A particle in a convex heptagon

The vertices are A(4, 0), B(6, 2), C(7, 4), D(7, 5), E(1, 7), F(0, 4) and G(0, 1). Bound the lowest eigenvalue λ of the continuum −∇² with hard walls.

Bounds are rounded outwards (lower ones down, upper ones up), and mean energies are rounded up. Gaps and errors come from the printed bounds.

Each side has a linear function d that vanishes on it, and a point's distance from it is d/|∇d|.

side | function | length | value at (3, 3) | length/distance
AB | d₁ = y + 4 − x | 2√2 | 4 | 1
BC | d₂ = y + 10 − 2x | √5 | 7 | 5/7
CD | d₃ = 7 − x | 1 | 4 | 1/4
DE | d₄ = 22 − x − 3y | 2√10 | 10 | 2
EF | d₅ = 3x + 4 − y | √10 | 10 | 1
FG | d₆ = x | 3 | 3 | 1
GA | d₇ = x + 4y − 4 | √17 | 11 | 17/11

The area is S = 34.5, the perimeter P = 22.674, and the last column adds up to Q = 7.5097. As 4d₄ + d₆ + 3d₇ = 76, the inradius is R ≤ 76/(4√10 + 1 + 3√17) ≤ 2.922. With j = 2.4048255… the first zero of J₀, the classical inequalities for convex regions give:

name | inequality | bound
Hersch | λ ≥ (π/2R)² | 0.2889
Makai | λ ≥ (πP/4S)² | 0.2664
Faber–Krahn | λ ≥ πj²/S | 0.5266
Pólya–Szegő | λ ≤ j²Q/2S | 0.6295
Pólya | λ ≤ (πP/2S)² | 1.066

Next, |∇ψ|² = (1/10)(∂xψ + 3∂yψ)² + (1/10)(3∂xψ − ∂yψ)². The longest chords in these directions are (19/10)×(1, 3) (between G and (19/10, 67/10)) and (21/10)×(3, −1) (between C and (7/10, 61/10)). On a chord t×v, the squared derivative along v costs at least π²/t², so λ ≥ π²(10/361 + 10/441) ≥ 0.4971.

Barta's bound is the infimum of −∇²φ/φ for a positive φ. With φ = d₁^0.1 d₂^0.9 d₄ d₅^0.9 d₆^0.1 d₇^0.9 that ratio is

0.18/d₁² + 0.45/d₂² + 0.9/d₅² + 0.09/d₆² + 1.53/d₇² − 0.54/(d₁d₂) + 0.4/(d₁d₄) + 0.72/(d₁d₅) + 0.02/(d₁d₆) − 0.54/(d₁d₇) + 1.8/(d₂d₄) + 11.34/(d₂d₅) + 0.36/(d₂d₆) − 3.24/(d₂d₇) + 0.2/(d₄d₆) + 23.4/(d₄d₇) − 0.54/(d₅d₆) + 1.62/(d₅d₇) − 0.18/(d₆d₇).

Exact Bernstein coefficients on 13 triangles show it to be at least 0.422. At (3.1, 3), where d = (3.9, 6.8, 3.9, 9.9, 10.3, 3.1, 11.1), it is 0.4232. This bound is below Faber–Krahn's.

Crouzeix–Raviart elements prove λ₂ ≥ 1.32, so Temple's bound is mean − variance/(1.32 − mean). The trial states are d₁d₂d₃d₄d₅d₆d₇ times a polynomial. The mean energy and variance below belong to the polynomial that is best for Temple, and Rayleigh's upper bound has its own.

degree | terms | mean | variance | Temple | Rayleigh | gap/Rayleigh | time
0 | 1 | 0.6876 | 0.3038 | 0.2072 | 0.6876 | 70% | 10 ms
1 | 3 | 0.6295 | 0.20392 | 0.3341 | 0.6269 | 47% | 10 ms
2 | 6 | 0.6181 | 0.18742 | 0.3510 | 0.5919 | 41% | 20 ms
4 | 15 | 0.6173 | 0.1668 | 0.3799 | 0.5735 | 34% | 30 ms
6 | 28 | 0.6048 | 0.14335 | 0.4043 | 0.5675 | 29% | 50 ms
8 | 45 | 0.5958 | 0.1226 | 0.4265 | 0.5653 | 25% | 80 ms

Lehmann–Goerisch with 946 quintic finite-element functions gives 0.5633590 ≤ λ ≤ 0.5633593. Measured from the latter, Temple's error at degree 8 is about 71 times Rayleigh's. At F, with 161.6°, ψ grows as r^1.11, but these polynomials as r².